Is there a gap in a chain of 3 species with biased exchange?

Each site of an infinite chain has the states |0⟩, |1⟩, |2⟩, and H = Σhᵢ, where hᵢ acts on 2 consecutive sites as P₁ + P₂ + P₃ + (1/2)P₄, with orthogonal projectors on
P₁: |01⟩ − 3|10⟩
P₂: 2|02⟩ − 3|20⟩
P₃: |12⟩ − 2|21⟩
P₄: the span of |11⟩, |22⟩
Bound Δ, the infimum of the positive spectrum over all finite defects and domain walls between zero-energy states.

All bounds are rounded outwards (lower ones down, upper ones up). The percentage after “at least” comes from the printed bounds, and is rounded down.

The moves conserve the counts N(1) and N(2). Up to period 3, the repeating pattern on which no term acts is 0.

Upper bounds. H maps a finite defect in such patterns only to other shapes and positions of it, and any positive level among these is at least Δ (z is the Bloch phase per step, tried at ±1). A search of hundreds of defects for low levels gave these examples:
- …000 1 000… only hops, in steps of 1. On it 10H = 10 − 3z − 3z⁻¹. At z = 1 this is 2/5.
- …000 2 000… only hops, in steps of 1. On it 13H = 13 − 6z − 6z⁻¹. At z = 1 this is 1/13.

On 3 sites, h₁+h₂ splits the strings on which it acts into connected classes:
001 010 100: [[1,−3,0], [−3,10,−3], [0,−3,9]]/10, eigenvalues 0, 7/10, 13/10
002 020 200: [[4,−6,0], [−6,13,−6], [0,−6,9]]/13, eigenvalues 0, 7/13, 19/13
011 101 110: [[6,−3,0], [−3,10,−3], [0,−3,14]]/10, characteristic polynomial (x − 1)(50x² − 100x + 33), eigenvalues (10 − √34)/10, 1, (10 + √34)/10
012 021 102 120 201 210: [[39,−52,−39,0,0,0], [−52,144,0,0,−60,0], [−39,0,157,−60,0,0], [0,0,−60,116,0,−52], [0,−60,0,0,103,−39], [0,0,0,−52,−39,221]]/130, characteristic polynomial x(x − 2)(650x² − 1300x + 497)², eigenvalues 0, 0.515 (×2), 1.49 (×2), 2
022 202 220: [[21,−12,0], [−12,26,−12], [0,−12,31]]/26, characteristic polynomial (x − 1)(676x² − 1352x + 363), eigenvalues (26 − √313)/26, 1, (26 + √313)/26
111 (and 1 more with this spectrum): 1
112 121 211 (and 1 more with this spectrum): [[7,−4,0], [−4,10,−4], [0,−4,13]]/10, characteristic polynomial (x − 1)(100x² − 200x + 59), eigenvalues (10 − √41)/10, 1, (10 + √41)/10

Lower bounds. Let εₘ be the least nonzero level of m consecutive terms with open ends. Terms more than 1 apart commute, so their products are ≥ 0, and ‖h‖ ≤ 1. Squaring the block and adding its translates, as Knabe did, then gives Δ ≥ (mεₘ − 1)/(m − 1), which no length below makes positive. Gosset and Mozgunov's weights j(m + 1 − j) on the terms give (28/27)(ε₆ − 3/28) at m = 6. A semidefinite program also finds a γ for which H² − γH splits into positive m-term pieces and positive distant products, so Δ ≥ γ.
m | largest matrix | εₘ ≥ | in the class of | Gosset–Mozgunov | unknowns in the program | γ | seconds
2 | 6 | 0.3195 | 022 | none | 5 | 0.0769230 | 0.04
3 | 12 | 0.2351 | 0022 | none | – | not run | 0.01
4 | 30 | 0.1886 | 00022 | none | – | not run | 0.02
5 | 90 | 0.1601 | 000022 | 0.0188 | – | not run | 0.1
6 | 210 | 0.1413 | 0000022 | 0.0354 | – | not run | 0.2

A short certificate, checked exactly, is M = {h₁,h₂} + ΣᵢΣ_P aᵢ(P) g(P) Pᵢ ≥ 0, where h = Σg(P) P:
projector | g | a₁, a₂ | g − Σa
P₁ | 1 | 2/3, 10/39 | 1/13
P₂ | 1 | 6/13, 6/13 | 1/13
P₃ | 1 | 1/3, 23/39 | 1/13
P₄ | 1/2 | 1/7, 51/182 | 1/13
The anticommutators have total weight 1 at distance 1, as in H², and farther terms commute and have products ≥ 0. So the translates of M add up to at most H² − (1/13)H, and Δ ≥ 1/13. On each class of connected states on which a term acts, M is
001 010 100: [[100,−417,351], [−417,1862,−1833], [351,−1833,2340]]/3900, eigenvalues 0, 0.0714, 1.03
002 020 200: [[24,−60,36], [−60,150,−90], [36,−90,54]]/169, eigenvalues 0 (×2), 228/169
011 101 110: eigenvalues 0.0738, 0.635, 1.61
012 021 102 120 201 210: eigenvalues 0, 0.0116, 0.0143, 1.48, 1.49, …
022 202 220: [[2791,−2772,1008], [−2772,4200,−3612], [1008,−3612,5126]]/4732, eigenvalues 0.00168, 0.580, 1.98
111 (and 1 more with this spectrum): 37/52
112 121 211: eigenvalues 0.00168, 0.605, 1.85
122 212 221: eigenvalues 0.00503, 0.517, 1.93

The certificate meets the last defect's level, so Δ = 1/13 exactly. The level ε₆ exceeds Δ by at least 83%.